The transverse-field Ising model on an open chain of 9, at Γ = 1

With Pauli matrices on 9 sites, H = C − Γ Σ Xᵢ and C = Σ J ZᵢZⱼ over 8 bonds:
J = 1 on 1–2, 2–3, 3–4, 4–5, 5–6, 6–7, 7–8, 8–9
Bound the lowest energy E₀.

Bounds are rounded outwards (lower ones down, upper ones up), and the values g(b) are rounded down before they are summed. Errors come from the printed bounds.

C is least, −8, in 2 configurations, such as {2,4,6,8} down. So −8 − 9×1 = −17 ≤ E₀ ≤ −9, the energy with every X = 1. Give each site half of its bonds' energy, of size at most ½Σ|J|. Xᵢ anticommutes with that, so E₀ ≥ −2×√(1² + 0.5²) − 7×√(1² + 1²) ≥ −12.136.

No off-diagonal element is positive, so E₀ ≥ min Hψ/ψ over configurations, for any ψ > 0 (Barta). Take ψ = r^(C/2) with r = 0.641. If flipping site i raises C by 2bᵢ, then Hψ/ψ = Σ g(bᵢ) with g(b) = −b/2 − 0.641ᵇ, which is at least −1.411 at b = 2, −1.141 at 1, −1 at 0, −1.061 at −1, −1.434 at −2. The worst configuration at each value of C:
C | configurations | down spins of the worst | Hψ/ψ
−8 | 2 | {2,4,6,8} | 7g(2) + 2g(1) ≥ −12.159
−6 | 16 | {1,3,5,7} | 6g(2) + g(1) + g(0) + g(−1) ≥ −11.668
−4 | 56 | {2,4,6} | 5g(2) + g(1) + g(0) + g(−1) + g(−2) ≥ −11.691
−2 | 112 | {1,3,5} | 4g(2) + g(1) + g(0) + g(−1) + 2g(−2) ≥ −11.714
0 | 140 | {2,4} | 3g(2) + g(1) + g(0) + g(−1) + 3g(−2) ≥ −11.737
2 | 112 | {1,3} | 2g(2) + g(1) + g(0) + g(−1) + 4g(−2) ≥ −11.76
4 | 56 | {2} | g(2) + g(1) + g(0) + g(−1) + 5g(−2) ≥ −11.783
6 | 16 | {1} | g(1) + g(0) + g(−1) + 6g(−2) ≥ −11.806
8 | 2 | {} | 2g(−1) + 7g(−2) ≥ −12.16
So Barta's bound is E₀ ≥ −12.16.

The eigenvector certifies −11.10957 ≤ E₀ ≤ −11.10956. It has mean X ≈ 0.74, and weight ≈ 0.20 on the 2 minima of C. Optimized Barta and Rayleigh bounds, with sizes counted after symmetry, and errors from that upper end relative to the 2.10956 that it gains below −9:
  log ψ ∝ C (1 parameter): −12.158 (50%) and −10.982 (6.0%)
  a weight per bond (4 parameters): −12.100 (47%) and −10.984 (6.0%)
  + ZᵢZⱼ at distance 2 (8 parameters): −11.466 (17%) and −11.080 (1.4%)
  + all ZᵢZⱼ (20 parameters): −11.252 (6.8%) and −11.1053 (0.20%)
Minimizing ⟨H⟩ subject only to ⟨O†O⟩ ≥ 0 needs no enumeration. It gives −11.330 (10%; 65 moments) with O spanned by 1 and single Paulis, −11.330 (10%; 105 moments) with bond ZZ too and −11.132 (1.1%; 472 moments) with all bond strings.

The two simple lower bounds at other fields, each retuned:
Γ | anticommutation ≥ | r | Barta ≥ | E₀ ≤
0.25 | −8.34 | 0.343 | −8.38 | −8.17
3 | −28.22 | 0.849 | −28.24 | −27.67
10 | −90.38 | 0.9513 | −90.38 | −90.20